The best order of 6 unequal line charges on a ring

6 classical particles move on a circle of radius 1: 1 of kind A (charge q = 1), 2 of kind B (charge q = 2), 1 of kind C (charge q = 6) and 2 of kind D (charge q = 9). A pair at chord distance r adds −qq′ ln r. Find the order in the ground state, and enclose its energy E₀.

Bounds, including the cost of other orders, are rounded outwards (lower ones down, upper ones up), and the closest rival's energy down and its slack up. Percentages come from the printed bounds.

Clusters first. Each pair is best off diametrically opposite, which gives AB 2 × (−1.3863), AC 1 × (−4.1589), AD 2 × (−6.2383), BB 1 × (−2.7726), BC 2 × (−8.3178), BD 4 × (−12.4766), CD 2 × (−37.4299), DD 1 × (−56.1449). So E₀ ≥ −219.73. The sum of a triple's three such pair energies has the minimum (certified as below) ABB −4.499 (×1), ABC −11.994 (×2), ABD −17.882 (×4), ACD −43.220 (×2), ADD −62.834 (×1), BBC −16.152 (×1), BBD −23.796 (×2), BCD −49.707 (×4), BDD −70.267 (×2), CDD −104.683 (×1). Each pair lies in 4 triples, and dividing the total by 4 gives E₀ ≥ −189.27. The 15 clusters of 4, divided by 6, give −167.74. The 6 clusters of 5, divided by 4, give −151.11.

In a fixed cyclic order a pair's angle θ stays between 0 and 2π, and with r = 2 sin(θ/2) its energy has a second derivative of at least (1/4)qq′. Under shifts δ with Σqδ = 0, the pairs' Taylor terms ½ × (1/4)qq′(δ − δ′)² add up to (29/8)Σqδ², as Σq = 29. So trial angles with net torques G (per radian) bound their whole order by E ≥ E_trial − Σ (2/29)G²/q. Take ACBDBD at 0, 46, 99, 166, 233, 301 degrees. For each later particle, a row gives the distance, the pair energy and the torque on that particle, each calculated from the angles.
A₁ | 0.781, 1.48, 7.068 | 1.521, −0.838, 0.854 | 1.985, −6.171, 0.553 | 1.79, −1.164, −0.499 | 0.985, 0.137, −7.954
C₂ | 0.892, 1.366, 12.034 | 1.732, −29.663, 15.588 | 1.996, −8.295, −0.367 | 1.587, −24.93, −20.718
B₃ | 1.104, −1.779, 13.598 | 1.841, −2.441, 0.849 | 1.963, −12.143, −1.749
D₄ | 1.104, −1.779, 13.598 | 1.848, −49.732, 16.776
B₅ | 1.118, −2.014, 13.343
particle | G | slack
A₁ | −0.022 | 3.3×10⁻⁵
C₂ | 0.531 | 0.0032
B₃ | 0.19 | 0.0012
D₄ | −0.635 | 0.0031
B₅ | 0.238 | 0.0020
D₆ | −0.302 | 0.00070
The rows' pair energies sum to −6.556 − 61.522 − 16.363 − 51.511 − 2.014. The minimum for ACBDBD is therefore in [−137.977, −137.965].

trial for ACBDBD | lower | upper | gap/(Σ_pairs qq′)
equal spacing | −139.6 | −135.2 | 1.4%
equilibrium rounded to 5° | −138.07 | −137.91 | 0.050%
equilibrium rounded to 1° | −137.977 | −137.965 | 0.0038%
equilibrium rounded to 0.1° | −137.971039 | −137.970979 | 1.9×10⁻⁵%
Here Σ_pairs qq′ = 317. Measured from the final upper bound, the cluster bounds leave 26%, 16%, 9.4% and 4.1%.

The closest rival, ADBCBD, taken at 0, 61, 127, 180, 233, 299, has the torques 0, −0.303, 0.187, 0, −0.187, 0.303, so it can't go below its energy less its slack, −137.9109 − 0.0039 = −137.9148. Certifying all 16 orders (up to rotation and reflection) at their equilibria, in interval arithmetic, took 0.03 s.
rank | order | spacings, each to the nearest degree | E, at least
1 | ACBDBD | 46, 53, 66, 68, 68, 59 | −137.971013
2 | ADBCBD | 61, 66, 53, 53, 66, 61 | −137.9124
3 | ABDBCD | 26, 66, 66, 53, 91, 58 | −137.844
4 | ABDCBD | 26, 66, 91, 53, 66, 58 | −137.844
5 | ACDBBD | 47, 91, 66, 32, 65, 59 | −137.820
6 | ABCDBD | 25, 52, 91, 68, 68, 57 | −137.784
7 | ABDBDC | 25, 65, 68, 68, 91, 44 | −137.768
8 | ADBBCD | 61, 65, 31, 51, 91, 61 | −137.682
9 | ABBDCD | 24, 30, 65, 92, 92, 57 | −137.571
10 | ABCBDD | 25, 51, 53, 67, 107, 57 | −137.566
11 | ABDDBC | 25, 65, 107, 67, 53, 44 | −137.548
12 | ABDCDB | 24, 65, 92, 92, 65, 24 | −137.526
13 | ACBBDD | 46, 51, 31, 65, 108, 59 | −137.523
14 | ABBCDD | 24, 30, 51, 91, 108, 57 | −137.271
15 | ABBDDC | 23, 30, 65, 108, 91, 43 | −137.249
16 | ABCDDB | 23, 51, 91, 108, 65, 23 | −137.221
The first equilibrium's energy is at most −137.971012. So −137.971013 ≤ E₀ ≤ −137.971012, and the ground state is ACBDBD. Any inequivalent order costs at least 0.058 more, about 0.018% of Σ_pairs qq′.